Two charged anyons with statistics parameter 1/5 in a trap, between two solvable couplings

Two anyons in a plane gain the phase exp(iπα), α = 1/5, on exchange, and their wavefunction vanishes at contact. They have H = ½(p₁² + p₂² + r₁² + r₂²) + V in oscillator units, with V = 10/r at distance r. E is the lowest level with relative angular momentum α and an unexcited centre of mass.

Bounds are rounded outwards (lower ones down, upper ones up), and λ's fraction of the way between the solvable couplings is rounded down. Relative errors come from the printed numbers.

Write the state as f(r) times the free r^(1/5) exp(−r²/4). On f, H = 11/5 + K + V, and means ⟨…⟩ have the weight r^(7/5) exp(−r²/2). Here Krᵏ = k rᵏ − k(k + 2/5) rᵏ⁻². With V = λ/r and ε = E − 11/5, f = Σcₖrᵏ needs k(k + 2/5)cₖ = λcₖ₋₁ + (k − 2 − ε)cₖ₋₂, with c₀ = 1.

To end at degree 5 the series needs ε = 5, and then c₁ = (5/7)λ, c₂ = −25/24 + (25/168)λ², c₃ = −(3275/8568)λ + (125/8568)λ³, c₄ = 125/704 − (8875/188496)λ² + (625/753984)λ⁴, c₅ = (710275/20357568)λ − (14375/5089392)λ³ + (625/20357568)λ⁵ and c₆ = −625/135168 + (8343875/3908653056)λ² − (3125/32845824)λ⁴ + (3125/3908653056)λ⁶. The largest zero of c₆, λ ≈ 9.49043, gives the nodeless ground state f ≈ 1 + 6.779r + 12.36r² + 8.843r³ + 2.661r⁴ + 0.2804r⁵.

To end at degree 6 the series needs ε = 6, and then c₁ = (5/7)λ, c₂ = −5/4 + (25/168)λ², c₃ = −(225/476)λ + (125/8568)λ³, c₄ = 25/88 − (7625/125664)λ² + (625/753984)λ⁴, c₅ = (17825/282744)λ − (625/161568)λ³ + (625/20357568)λ⁵, c₆ = −125/8448 + (521375/108573696)λ² − (15625/108573696)λ⁴ + (3125/3908653056)λ⁶ and c₇ = −(320125/213034752)λ + (276875/1654152192)λ³ − (40625/12051680256)λ⁵ + (15625/1012341141504)λ⁷. The largest zero of c₇, λ ≈ 12.2778, gives likewise f ≈ 1 + 8.770r + 21.18r² + 21.20r³ + 9.974r⁴ + 2.180r⁵ + 0.1776r⁶.

ε(λ) is concave, being a minimum of linear functions, and λ = 10 lies at least 0.18281 of the way from 9.49043 to 12.2778, so ε ≥ 5 + 0.18281 ≥ 5.1828. The two exact states, used as trial states, give the tangents 5 + 0.50957 × 0.37512 ≤ 5.1912 and 6 − 2.2778 × 0.34419 ≤ 5.2161, whose slopes are their means of 1/r. The chord can be rescaled. Give the first problem 0.82 of the relative kinetic energy and 0.807 of the trap, and the second the rest. They use 9.49043(0.82³ × 0.807)^¼ + 12.2778(0.18³ × 0.193)^¼ ≈ 10.0000 of λ, so ε ≥ (31/5)√(0.82 × 0.807) + (36/5)√(0.18 × 0.193) − 6/5 ≥ 5.1855.

At λ = 10 itself, take ε = 5.183, the best from a scan, and stop at degree 6, working with exact coefficients and rounding only for display:
f ≈ 1 + (50/7)r + 13.801r² + 10.601r³ + 3.5275r⁴ + 0.44934r⁵ + 0.0083440r⁶
(K + V − 5.183)f ≈ 0.001210r⁵ + 0.006817r⁶.
Both are positive, so Barta gives ε ≥ 5.183.
With 5.216 and degree 5:
f ≈ 1 + (50/7)r + 13.794r² + (74/7)r³ + 3.4859r⁴ + 0.42343r⁵
(K + V − 5.216)f ≈ −0.004513r⁴ − 0.09146r⁵.
Their signs differ everywhere, so the mean energy is lower and ε ≤ 5.216.

⟨Krᵏ⟩ = 0 and ⟨r⟩ = μ = √2 Γ(17/10)/Γ(6/5) ≈ 1.399535 give ⟨r²⟩ = 12/5, ⟨r³⟩ = (17/5)μ, ⟨r⁴⟩ = 264/25, ⟨r⁵⟩ = (459/25)μ, ⟨r⁶⟩ = 8448/125, ⟨r⁷⟩ = (16983/125)μ and ⟨r⁸⟩ = 354816/625, and so on. So Barta's unrounded f has ⟨f²⟩ ≈ 65268, mean 5.183 + 0.00648063 and variance 1.541×10⁻⁵. The series ends at degree 6 with one change of sign at λ ≈ 7.494, where the second level is therefore at least 6, and it rises with λ, so Temple subtracts 1.541×10⁻⁵/(6 − 5.18948063).

Against the estimate ε ≈ 5.18947195 from 14 powers:
method | ε | relative error
chord | ≥ 5.1828 | 0.13%
rescaled chord | ≥ 5.1855 | 0.077%
series of degree 6 | ≥ 5.183 | 0.12%
Temple | ≥ 5.189461 | 0.00021%
better tangent | ≤ 5.1912 | 0.033%
series of degree 5 | ≤ 5.216 | 0.51%
mean of Barta's f | ≤ 5.1894807 | 0.00017%
Hence 7.389461 ≤ E ≤ 7.3894807.